Weighted cluster bounds for the two-orbital Hubbard model on the triangular lattice at n = 2

Spin-½ electrons move on an infinite two-dimensional lattice. Each site i also has a second orbital, labelled i′. The bond vectors, in the lattice basis, are (1,0), (0,1), (1,1). Each site has six bonds.

  H = Σ_bonds [−t T_ij − t′ T_i′j′] + Σ_sites [U d_i + U₂ d_i′ + ε′ n_i′ + U′ n_i n_i′],

with T_ij = Σ_σ (c†_iσ c_jσ + h.c.), n_i = n_i↑ + n_i↓ and d_i = n_i↑ n_i↓. Here t = 1, t′ = 0.5, U = 6, U₂ = 6, ε′ = 1 and U′ = 6. There are n = 2 electrons per site, and e is the ground-state energy per site. How well do clusters of 2 to 4 sites bound e from below?

Bounds are rounded outwards (lower ones down, upper ones up), and levels are rounded down unless marked “about”. Unless stated otherwise, gaps and percentages come from the printed numbers.

Single bonds. Sharing each site's terms equally among its bonds writes H as a sum of two-site operators h.
  3 per cell: h = −T_12 − 0.5 T_1′2′ + (d_1 + d_1′ + d_2 + d_2′) + (n_1 n_1′ + n_2 n_2′) + (1/6)(n_1′ + n_2′). With N = 0 to 8 electrons the lowest levels are 0, −1, 0.5 − 0.5√17 ≥ −1.5616, −1.0025, 11/6 − 0.5√13 ≥ 0.0305, 2.3309, 43/6 − 0.5√17 ≥ 5.1051, 26/3 and 38/3.
A bond holds N = 4 on average, and that level lies on the levels' lower convex hull, so e ≥ 3 × [0.0305] = 0.0915.

Upper bounds come from trial states. Uncorrelated sites, filled at random so as to minimize just the on-site terms, have energy 6. A Hartree–Fock state in a tripled cell (local spins up to 0.14 per orbital, hardly any net spin, orbital occupations that differ by up to 0.24 on equivalent sites) gives e ≤ 5.9152. Separate strips holding 11/15 of the bonds, in matrix-product states of bond dimension 120, give e ≤ 5.9042. A gap is the distance from a lower bound to 5.9042, relative to the energy 6 − 5.9042 = 0.0958 gained over the uncorrelated sites.

Anderson's clusters. Averaging a ground state over the lattice's symmetries keeps its energy and gives equivalent terms equal means. So if a cluster operator h has the same total coefficient, for each type of term, as one cell of H − μ Σ (n_i + n_i′), then e − 2μ = ⟨h⟩, which is at least the lowest level λ of h over all sectors of particle number and Sᶻ. Each bound has its own best μ, and a cluster's means refer to a mixture of the lowest states of h with the right density. The table gives the lower bound on e when each total is shared equally, and when the shares are optimized. Sites are named by position, so 10 is the site at (1,0).
row | sites | shape | bonds | largest sector | equal weights | optimized | gap | seconds
(a) | 00 01 11 | triangle | 3 | 400 | 3.9318 | 3.9318 | 2059% | 0.1
(b) | 00 01 10 11 | two triangles | 5 | 4900 | 4.3835 | 4.5632 | 1400% | 3

Number the sites as listed, from 1. Row (b) has bonds 12 13 14 24 34. In its certificate, at μ = 10.04, h is the sum over rows of the coefficient times the average of the operators.
operators | equal share | mean at equal shares (uncertified) | optimized coefficient, rounded
T_ij, total −3:
  T_12, T_13, T_24, T_34 | 4/5 | 0.87 | −2.29
  T_14 | 1/5 | 1.20 | −0.71
T_i′j′, total −1.5:
  T_1′2′, T_1′3′, T_2′4′, T_3′4′ | 4/5 | 0.75 | −1.24
  T_1′4′ | 1/5 | 0.47 | −0.26
d_i, total 6:
  d_1, d_4 | 1/2 | 0.08 | 4.08
  d_2, d_3 | 1/2 | 0.40 | 1.92
d_i′, total 6:
  d_1′, d_4′ | 1/2 | 0.29 | 4.56
  d_2′, d_3′ | 1/2 | 0.04 | 1.44
n_i n_i′, total 6:
  n_1 n_1′, n_4 n_4′ | 1/2 | 0.73 | 4.28
  n_2 n_2′, n_3 n_3′ | 1/2 | 0.87 | 1.72
n_i′, total −9.04:
  n_1′, n_4′ | 1/2 | 1.26 | −6.79
  n_2′, n_3′ | 1/2 | 0.74 | −2.25
n_i, total −10.04:
  n_1, n_4 | 1/2 | 0.66 | −7.41
  n_2, n_3 | 1/2 | 1.34 | −2.63
With 0, 1, 2, … electrons the lowest levels are about 0.00, −4.79, −8.98, −11.45, −13.35, −14.40, −15.07, −15.507, −15.522, −15.34, −14.84, −13.80, −12.46, −10.70, −8.72, −5.59, −2.16. The proved minimum gives e ≥ −15.5223 + 10.04 × 2 = 4.5577. A separate certificate, not shown, has less rounded coefficients, and its own minimum over all particle numbers gives 4.5632. Equal weights let ⟨n_2⟩ exceed ⟨n_1⟩ by 0.68, and the optimum brings both to about 1.09.

Reweighting (b) gains 0.1797, or 12% of its gap at equal weights. By the unrounded bounds of separate runs, reweighting only n_i′ with n_i gives 57% of that gain, only d_i with d_i′ gives 53%, only T_ij with T_i′j′ gives 13% and only n_i n_i′ gives 10%. Reweighting all but n_i′ with n_i gives 79%, all but d_i with d_i′ gives 85%, all but T_ij with T_i′j′ gives 75% and all but n_i n_i′ gives 85%.

The gap 1.3410 of (b) splits among the terms of H by the difference of their uncertified means:
term | coefficient per site | mean in the bound | in the best trial state | part of the gap
T_ij | −3 | 0.7662 | 0.1759 | 1.771
T_i′j′ | −1.5 | 0.7849 | 0.2353 | 0.824
d_i | 6 | 0.2530 | 0.6997 | 2.680
d_i′ | 6 | 0.1371 | 0.0957 | −0.248
n_i n_i′ | 6 | 0.7987 | 0.2688 | −3.179
n_i′ | 1 | 0.9067 | 0.4000 | −0.507

Result: 4.5632 ≤ e ≤ 5.9042, a gap of 1400%. The lower bound comes from the separate certificate for row (b). The best mean-field energy found, 5.9152, is too high by 0.0110 to 1.3520.